The saturation field of the Hubbard model on a two-dimensional net with 12-rings and three sites per cell

Spin-½ electrons move on an infinite two-dimensional lattice with sites A, B and C in each cell. Each cell's bonds, with the far end's cell offset in brackets, are of two types:
  α: A–B, A–C
  β: B–B(0,1), C–C(1,1)
Coordination numbers are 2 for A, and 3 for B and C.

  H = −Σ_bonds t T_ij + Σ_sites (U/2) q_i²,

with T_ij = Σ_σ (c†_iσ c_jσ + h.c.) and q_i = n_i − 1. Here t = 1 and U = 8. There is n = 1 electron per site. A field adds −ω times the total Sᶻ. What is the least ω = ω_c at which the state with all spins up is a ground state?

Bounds are rounded outwards (lower ones down, upper ones up), and Lanczos's values of Δ up. Percentages come from the printed bounds.

A lower bound on ω_c. The polarized state cannot hop, and is an eigenstate of H with energy 0 per site. If one flipped spin changes H by Δ, a dilute gas of them wins for ω < −Δ. Apply −S⁻_A + 2 S⁻_B + 2 S⁻_C, summed over the cells R with phase exp(ik·R) at k = (0, π). Lanczos's recursion from this state has the diagonal elements 0, 8, 6480/811, ≈7.9413, ≈7.5405 and squared couplings 100/9, 1622/225, ≈6.9672, ≈7.2221. Numbers marked ≈ are rounded from exact fractions, which the later steps use. Two vectors give Δ = 4 − √(16 + 100/9) ≤ −1.2068, and further ones −1.3030, −1.3120 and −1.3129.
A larger basis has every configuration, up to translation, that H reaches in a few steps from a flip within one site. With 157 of them, the lowest Δ is about −0.729 at k = (0, 0), −0.962 at (0, π/2), −1.313 at (0, π), −0.901 at (π/2, 0), −1.068 at (2π/3, −2π/3), −1.129 at (2π/3, 2π/3) and −1.262 at (π, 0). At k = (0, π) the proved bounds are:
steps | configurations | ω_c is at least
1 | 11 | 1.2079
2 | 25 | 1.3037
3 | 49 | 1.3125
4 | 89 | 1.3133
6 | 261 | 1.3134
Going on to 789 configurations adds nothing at this precision.
The flip can also fall apart. A hole at k = (0, π) changes H by at most 1.2680, and a distant down electron at k = (0, 0) by at most 1.2680, which together prove nothing.

An upper bound. Spread the terms of one cell of H − ωSᶻ over equivalent places in a cluster operator h, or in several (I, II, …). The whole is then a positive sum of symmetric copies of these, so if all spins up is lowest in each, it is an exact ground state. The table has the least ω for which this was proved, with each type of term's total shared equally and with the shares optimized. In equal sharing, each of several clusters counts once for every symmetric copy that it has per cell. The equivalent sites are B ~ C. Sites are named by position, so B10 is site B of cell (1,0).
row | sites | bonds | equal weights | optimized | excess over 1.3134 | seconds
(a) | A00 B00; B00 B01 | 1α; 1β | 3.212 | 2.734 | 108% | <0.1
(b) | A00 B00 B01 | 1α 1β | 2.473 | 2.197 | 67% | <0.1
(c) | A00 B00 C00 B01 | 2α 1β | 3.432 | 2.031 | 55% | 0.1
(d) | B00 A01 B01 B02 | 1α 2β | 3.075 | 1.747 | 33% | <0.1
(e) | A00 B00 C00 A01 B01 | 3α 1β | 3.511 | 1.980 | 51% | 0.2
(f) | B00 A01 B01 C01 B02 | 2α 2β | 2.904 | 1.565 | 19% | 0.2
(g) | A00 B00 C00 A01 B01 C01 | 4α 1β | 5.168 | 1.973 | 50% | 0.5
(h) | B00 A01 B01 A02 B02 B03 | 2α 3β | 2.516 | 1.563 | 19% | 0.5
(i) | A00 B00 C00 A01 B01 C01 C11 | 4α 2β | 2.755 | 1.969 | 50% | 3
(j) | B00 A01 B01 C01 A02 B02 B03 | 3α 3β | 2.645 | 1.440 | 9.6% | 3

Row (a), with sites numbered from 1 as listed, has bonds α 12 in I and β 12 in II. At ω = 2.74, take
  h on I = −2 T_12 + 4 q_1² + 1.04 q_2² − 2.74 Sᶻ_1 − 1.827 Sᶻ_2.
  h on II = −2 T_12 + 6.96(q_1² + q_2²)/2 − 3.653(Sᶻ_1 + Sᶻ_2)/2.
All spins up has −2.2835 and −1.8265. With Sᶻ lower by ½, 1, 3/2, … the lowest levels exceed that by about 1.03, 0.006, 3.59, 4.57 on I; 2.39, 0.005, 4.22, 3.65 on II. So ω_c ≤ 2.74. The table's 2.734 has a separate certificate, not shown, with less rounded coefficients.

Row (b) has bonds α 12, β 23. At ω = 2.2, take
  h = −2 T_12 − 2 T_23 + 4 q_1² + 8.097 q_2² − 0.097 q_3² − 2.2 Sᶻ_1 − 2.651 Sᶻ_2 − 1.749 Sᶻ_3.
All spins up has −3.3. The levels exceed that by about 0.30, 0.003, 1.40, 1.93, 5.09, 6.60. So ω_c ≤ 2.2. The table's 2.197 has a separate certificate.

Row (d) has bonds α 23, β 13 34. At ω = 1.75, take
  h = −2 T_23 − 2(T_13 + T_34)/2 + 4 q_2² + 0.998(q_1² + q_4²)/2 + 7.002 q_3² − 1.75 Sᶻ_2 − 1.204(Sᶻ_1 + Sᶻ_4)/2 − 2.296 Sᶻ_3.
All spins up has −2.625. The levels exceed that by about 0.50, 0.003, 0.62, 0.51, 1.63, 1.46, 5.04, 5.25. So ω_c ≤ 1.75. The table's 1.747 has a separate certificate.

Row (f) has bonds α 23 24, β 13 35. At ω = 1.57, take
  h = −1.416 T_23 − 0.584 T_24 − 2(T_13 + T_35)/2 + 4 q_2² + 1.339(q_1² + q_5²)/2 + 6.707 q_3² − 0.046 q_4² − 1.57 Sᶻ_2 − 1.167(Sᶻ_1 + Sᶻ_5)/2 − 1.725 Sᶻ_3 − 0.248 Sᶻ_4.
All spins up has −2.355. The levels exceed that by about 0.0008, 0.003, 0.03, 0.11, 0.49, 0.56, 1.62, 1.88, 4.42, 4.71. So ω_c ≤ 1.57. The table's 1.565 has a separate certificate.

Row (j) is best, and equal weights reach only 2.473. Result: 1.3134 ≤ ω_c ≤ 1.44. So no larger complex can lie more than 0.1266 per flip below the best of the trial states. The upper bound comes from row (j), by a separate certificate that is not shown.